Boundary terms in a cluster bound for the extended Hubbard model on the square lattice of coupled ladders at n = 7/8

Spin-½ electrons move on an infinite two-dimensional lattice with sites A and B in each cell. Each cell's bonds, with the far end's cell offset in brackets, are of three types:
  α (in ladders): A–B, with t = 1, V = 3
  β (in ladders): A–A(0,1), B–B(0,1), with t = 1, V = 3
  γ (between ladders): B–A(1,0), with t = 0.3, V = 0.9
Each site has four bonds.

  H = Σ_bonds [−t T_ij + V n_i n_j] + Σ_sites U d_i,

with T_ij = Σ_σ (c†_iσ c_jσ + h.c.), n_i = n_i↑ + n_i↓ and d_i = n_i↑ n_i↓. Here U = 8. There are n = 7/8 electrons per site, or 7/4 per cell, and e is the ground-state energy per site.

Take the cluster A00 B00 A01 B01 A10 A11, with sites numbered 1 to 6 in that order. Sites are named by position, so B10 is site B of cell (1,0). Which equalities between the means of equivalent operators raise its lower bound on e most, starting from equal weights?

Bounds are rounded outwards (lower ones down, upper ones up). Gaps and percentages come from the printed numbers.

Averaging a ground state over the lattice's symmetries keeps its energy and gives equivalent terms equal means. All sites are equivalent. So if a cluster operator h has the same total coefficient, for each type of term, as one cell of H − μ Σ n_i, then 2e − 1.75μ = ⟨h⟩, which is at least the lowest level λ of h over all sectors of particle number and Sᶻ. Each bound has its own best μ, and a cluster's means refer to a mixture of the lowest states of h with the right density. The cluster has the bonds α 12 34, β 13 24 56, γ 25 46. Equal weights give
  h = −0.5(T_12 + T_34) − (2/3)(T_13 + T_24 + T_56) − 0.15(T_25 + T_46) + (8/3)(d_1 + d_2 + d_3 + d_4 + d_5 + d_6) + 1.5(n_1 n_2 + n_3 n_4) + 2(n_1 n_3 + n_2 n_4 + n_5 n_6) + 0.45(n_2 n_5 + n_4 n_6) − μ[(1/3)(n_1 + n_2 + n_3 + n_4 + n_5 + n_6)],
and e ≥ 1.7015 at μ ≈ 10.29. The largest sector has 400 states. Some of the means that should agree are (uncertified)
  d_1 0.240, d_2 0.157, d_5 0.209;
  T_13 1.456, T_24 1.121, T_56 1.904;
  n_1 n_3 0.309, n_2 n_4 0.161, n_5 n_6 0.578;
  n_1 0.892, n_2 0.735, n_5 0.998.

Upper bounds come from trial states. Uncorrelated sites, filled at random so as to minimize just the on-site terms, have energy 4851/1280. A Hartree–Fock state in a doubled cell (local spins up to 0.14, a net spin of 0.06 per site, densities that differ by up to 1.55 on equivalent sites) gives e ≤ 2.6080. Separate strips holding 3/4 of the bonds, in matrix-product states of bond dimension 50, give e ≤ 2.7745. Large domains of trial states with densities 3/4 and 1 give e ≤ 2.5977. A gap is the distance from a lower bound to 2.5977, relative to the energy 4851/1280 − 2.5977 ≈ 1.1921 gained over the uncorrelated sites.

If operators F and G are equivalent in the lattice, a multiple of F − G may be added to h, and the best one forces ⟨F⟩ = ⟨G⟩. Below, operators are averaged over the permutations generated by (1 3)(2 4)(5 6). We write S_i for the spin at i, P_ij = c†_i↑ c†_i↓ c_j↓ c_j↑ + h.c., X_ij = Σ_σ (c†_iσ c_jσ + h.c.) n_i,−σ, Y_ij = Σ_σ (c†_iσ c_jσ + h.c.)(n_i,−σ − n_j,−σ)² and R_kij = c†_k↑ c†_k↓ (c_i↓ c_j↑ + c_j↓ c_i↑) + h.c. For the five types of operator whose means disagree most, among simple ones on up to three orbitals, imposing just the most violated relation gives
  Y_56 − Y_24, with mean 1.203: e ≥ 1.8854;
  T_56 − T_24, with mean 0.783: e ≥ 1.8313;
  X_56 − X_24, with mean 0.602: e ≥ 1.8851;
  n_5 n_6 − n_2 n_4, with mean 0.417: e ≥ 1.8206;
  S_2·S_4 − S_5·S_6, with mean 0.321: e ≥ 1.8249.
Each step below makes such trials and keeps the best, reoptimizing all coefficients. An arrow is a translation, and ~ another symmetry.
step | F | G | their sites | ⟨F⟩, ⟨G⟩ before | both after | lower bound | its rise as a share of the starting gap
1 | Y_56 | Y_24 | A10 A11 ~ B00 B01 | 1.899, 0.696 | 1.416 | 1.8854 | 21%
2 | n_5 n_6 | n_1 n_3 | A10 A11 → A00 A01 | 0.713, 0.216 | 0.350 | 1.9267 | 4.6%
3 | T_56 | T_24 | A10 A11 ~ B00 B01 | 1.586, 1.491 | 1.495 | 1.9393 | 1.4%
4 | n_1 n_3 | n_2 n_4 | A00 A01 ~ B00 B01 | 0.361, 0.301 | 0.321 | 1.9418 | 0.3%
5 | P_56 | P_13 | A10 A11 → A00 A01 | 0.298, 0.216 | 0.235 | 1.9441 | 0.3%
6 | Y_56 | Y_13 | A10 A11 → A00 A01 | 1.288, 1.229 | 1.270 | 1.9449 | 0.1%
7 | d_5 T_24 | d_2 T_56 | A10 B00 B01 ~ B00 A10 A11 | 0.301, 0.270 | 0.282 | 1.9468 | 0.2%
8 | P_13 | P_24 | A00 A01 ~ B00 B01 | 0.252, 0.238 | 0.243 | 1.9475 | 0.1%
9 | d_2 | d_5 | B00 ~ A10 | 0.218, 0.208 | 0.213 | 1.9484 | 0.1%
10 | X_25 | X_52 | B00 A10 ~ A10 B00 | 0.125, 0.107 | 0.117 | 1.9487 | 0.03%
11 | R_546 | R_246 | A10 B01 A11 ~ B00 B01 A11 | 0.092, 0.085 | 0.086 | 1.9491 | 0.04%

At step 2 the largest mismatch, 0.501 between Y_24 and Y_13, would have gained 0.0132, against 0.0413 for the one kept. Steps 1, 5, 6, 7, 8, 10 and 11 bring in operators that h did not contain. Rounded to three decimals, the final certificate, at μ = 9.423, adds to h
  −0.039(Y_56 − Y_24) + 0.538(n_5 n_6 − n_1 n_3) + 0.547(T_56 − T_24) + 0.538(n_1 n_3 − n_2 n_4) + 0.025(P_56 − P_13) + 0.15(Y_56 − Y_13) + 0.265(d_5 T_24 − d_2 T_56) + 0.176(P_13 − P_24) + 0.34(d_2 − d_5) + 0.135(X_25 − X_52) + 0.193(R_546 − R_246).
With 0, 1, 2, … electrons the lowest levels are about 0.00, −4.66, −8.16, −11.15, −12.42, −12.592, −12.592, −10.07, −6.70, −2.19, 3.30, 10.05, 17.91. The proved minimum gives e ≥ [−12.5925 + 9.423 × 1.75]/2 ≥ 1.9488. A separate certificate, not shown, has less rounded coefficients, and its own minimum over all particle numbers gives 1.9491.

Optimizing the weights of H's terms imposes 8 relations and gives 1.9463. Whole families, with S_ij = ½ c†_i σ c_j + h.c. (σ being the Pauli matrices), add to that:
family | more relations | lower bound | share of that gap closed
+ d_k S_i·S_j | 6 | 1.9517 | 0.8%
+ d_k T_ij | 6 | 1.9516 | 0.8%
+ n_k T_ij | 6 | 1.9514 | 0.8%
+ n_i d_j | 6 | 1.9512 | 0.8%
+ n_k n_i n_j | 2 | 1.9511 | 0.7%
+ n_k S_i·S_j | 6 | 1.9508 | 0.7%
+ X_ij | 6 | 1.9493 | 0.5%
+ P_ij | 2 | 1.9482 | 0.3%
+ S_k·S_ij | 6 | 1.9479 | 0.2%
+ R_kij | 6 | 1.9467 | 0.1%
+ the families on up to two orbitals together | 20 | 1.9528 | 1.0%
+ the families on up to three orbitals together | 58 | 1.9559 | 1.5%
The first eight families' largest mismatches at the optimized weights are d_2 S_5·S_6 −0.032 against d_5 S_2·S_4 −0.044; d_5 T_24 0.303 against d_2 T_56 0.272; n_5 T_46 0.202 against n_2 T_46 0.130; n_2 d_5 0.095 against n_5 d_2 0.078; n_2 n_4 n_5 0.268 against n_2 n_5 n_6 0.250; n_2 S_5·S_6 −0.185 against n_5 S_2·S_4 −0.197; X_25 0.147 against X_52 0.091; P_56 0.298 against P_24 0.239.
The families S_i·S_j, Y_ij and d_i d_j, with six relations in all, gain next to nothing alone and have no row. The last row took 5 s from a warm start, and the eleven chosen relations reach 97% of its gain over their starting point.

The gap 0.6418 of the best bound splits among the terms of H by the difference of their uncertified means:
term | coefficient per site | mean in the bound | in the best trial state | part of the gap
d_i | 8 | 0.20909 | 0.32764 | 0.9484
T_ij on α bonds | −0.5 | 0.28753 | 0.51470 | −0.1136
n_i n_j on α bonds | 1.5 | 0.49419 | 0.13372 | −0.5407
T_ij on β bonds | −1 | 1.52478 | 0.45785 | 1.0669
n_i n_j on β bonds | 3 | 0.33376 | 0.14314 | −0.5719
T_ij on γ bonds | −0.15 | 0.24878 | 0.09965 | 0.0224
n_i n_j on γ bonds | 0.45 | 0.54776 | 0.17050 | −0.1698
These approximate parts add up to 0.6417.

Result: 1.9559 ≤ e ≤ 2.5977, a gap of 54%. The lower bound comes from adding the families on up to three orbitals together, by a separate certificate that is not shown.